An electron in a layer with image forces and an electric field: hypervirial bounds

In effective atomic units, H = −½ d²/dz² − 0.25/z − 0.1z acts in the 1D continuum region 0 < z < 6, with ψ = 0 on both walls. The 1/z term is the attraction to an image charge. The electric force is 0.1, towards the right wall. Use moments of the density to locate E, the lowest level, and its force on the wall at z = R = 6, meaning −∂E/∂R at fixed potential.

Bounds, including intermediate ones, are rounded outwards (lower ones down, upper ones up), and the e at which the search starts is rounded down. Gaps come from the printed numbers.

With z = 6x and e = 72E, u = ψ obeys −u″ + Qu = eu, where Q = −3/x − (216/5)x. Let ∫u² dx = 1 and w = u′(1)². For g(0) = 0, the commutator with g∂ + ∂g gives ⟨Dg⟩ = g(1)w, where Dg = ½g‴ + 2(e − Q)g′ − Q′g. So
  g = x: w = 2e + 3⟨1/x⟩ + (648/5)⟨x⟩
  g = x²: w = 4e⟨x⟩ + 9 + 216⟨x²⟩
  g = x³: w = 6e⟨x²⟩ + 3 + 15⟨x⟩ + (1512/5)⟨x³⟩
  g = x⁴: w = 8e⟨x³⟩ + 12⟨x⟩ + 21⟨x²⟩ + (1944/5)⟨x⁴⟩
  g = x⁵: w = 10e⟨x⁴⟩ + 30⟨x²⟩ + 27⟨x³⟩ + (2376/5)⟨x⁵⟩
  g = x⁶: w = 12e⟨x⁵⟩ + 60⟨x³⟩ + 33⟨x⁴⟩ + (2808/5)⟨x⁶⟩
  g = x⁷: w = 14e⟨x⁶⟩ + 105⟨x⁴⟩ + 39⟨x⁵⟩ + 648⟨x⁷⟩
If Dg > 0 inside and g(1) ≤ 0, the two sides have opposite signs, so no level has that e. Dg is linear in e, so checking two energies excludes all between. The windows below are placed knowing the levels, from local-energy bounds.

The term −0.1z is at least −0.6. Removing the wall at z = 6 lowers every level, to the Coulomb level n = 1, so E ≥ −0.25²/(2·1²) − 0.6 ≥ −0.6313. The search therefore starts at e = −46.

g = x − 6x² + 17x³ − 31x⁴ + 27x⁵ − 8x⁶ has g(1) = 0 and
  x·Dg = e(2x − 24x² + 102x³ − 248x⁴ + 270x⁵ − 96x⁶) + 3 − 3x + (63/5)x² − 1137x³ + (26949/5)x⁴ − (61584/5)x⁵ + (64152/5)x⁶ − (22464/5)x⁷.
At e = −46 that is 3 − 95x + (5583/5)x² − 5829x³ + (83989/5)x⁴ − (123684/5)x⁵ + (86232/5)x⁶ − (22464/5)x⁷, which stays above 0.17 on 0 < x < 1, coming closest near x = 0.08.
At e = −26 that is 3 − 55x + (3183/5)x² − 3789x³ + (59189/5)x⁴ − (96684/5)x⁵ + (76632/5)x⁶ − (22464/5)x⁷, which stays above 0.57 on 0 < x < 1, coming closest near x = 0.30.
This excludes −46 ≤ e ≤ −26.

g = 3x − 10x² + 16x³ − 47x⁵ + 60x⁶ − 22x⁷ has g(1) = 0 and
  x·Dg = e(6x − 40x² + 96x³ − 470x⁵ + 720x⁶ − 308x⁷) + 9 − 42x + (3144/5)x² − 3570x³ + (35847/5)x⁴ − 330x⁵ − (115962/5)x⁶ + 33696x⁷ − 14256x⁸.
At e = −26 that is 9 − 198x + (8344/5)x² − 6066x³ + (35847/5)x⁴ + 11890x⁵ − (209562/5)x⁶ + 41704x⁷ − 14256x⁸, which stays above 0.44 on 0 < x < 1, coming closest near x = 0.13.
At e = −22 that is 9 − 174x + (7544/5)x² − 5682x³ + (35847/5)x⁴ + 10010x⁵ − (195162/5)x⁶ + 40472x⁷ − 14256x⁸, which stays above 0.15 on 0 < x < 1, coming closest near x = 0.66.
This excludes −26 ≤ e ≤ −22.

g = 5x − 55x² + 61x³ + 266x⁵ − 535x⁶ + 258x⁷ has g(1) = 0 and
  x·Dg = e(10x − 220x² + 366x³ + 2660x⁵ − 6420x⁶ + 3612x⁷) + 15 − 312x + 1563x² − 3900x³ − (32358/5)x⁴ + 9435x⁵ + (682326/5)x⁶ − 300456x⁷ + 167184x⁸.
At e = −13 that is 15 − 442x + 4423x² − 8658x³ − (32358/5)x⁴ − 25145x⁵ + (1099626/5)x⁶ − 347412x⁷ + 167184x⁸, which stays above 1.4 on 0 < x < 1, coming closest near x = 0.48.
At e = −7 that is 15 − 382x + 3103x² − 6462x³ − (32358/5)x⁴ − 9185x⁵ + (907026/5)x⁶ − 325740x⁷ + 167184x⁸, which stays above 0.53 on 0 < x < 1, coming closest near x = 0.35.
This excludes −13 ≤ e ≤ −7.

Local-energy bounds show that the lowest level is the only one between e = −22 and −13, with the next Δ ≈ 28.6 higher. For each degree of g, linear programs extend chains of excluded windows inwards from those two values until the steps become small, each aimed part of the way to the known level and checked exactly. On what is left, any g with g(1) = 1 puts w between the extremes of Dg.
degree | new windows | e ≥ | e ≤ | gap/Δ | w ≥ | w ≤ | seconds
4 | 0 | −22.0 | −13.0 | 0.31 | 22 | 67 | 0.06
6 | 0 | −22.0 | −13.0 | 0.31 | 36 | 56 | 0.09
8 | 10 | −21.0 | −18.6 | 0.084 | 37.7 | 46.0 | 0.3
10 | 15 | −19.87 | −19.28 | 0.021 | 38.4 | 42.6 | 0.5
12 | 4 | −19.84 | −19.30 | 0.019 | 38.6 | 42.1 | 0.3
14 | 11 | −19.82 | −19.48 | 0.012 | 38.7 | 41.0 | 0.5
16 | 3 | −19.81 | −19.50 | 0.011 | 38.8 | 40.8 | 0.4
The best of these give −0.2752 ≤ E ≤ −0.2708, and the force w/(2R³) = w/432 lies between 0.0898 and 0.0945.

The eigenfunction has e ≈ −19.79, ⟨1/x⟩ ≈ 2.140, ⟨x⟩ ≈ 0.5563 and ⟨x²⟩ ≈ 0.3424 (uncertified), so the first relation reads w ≈ −39.58 + 6.42 + 72.10 ≈ 38.9.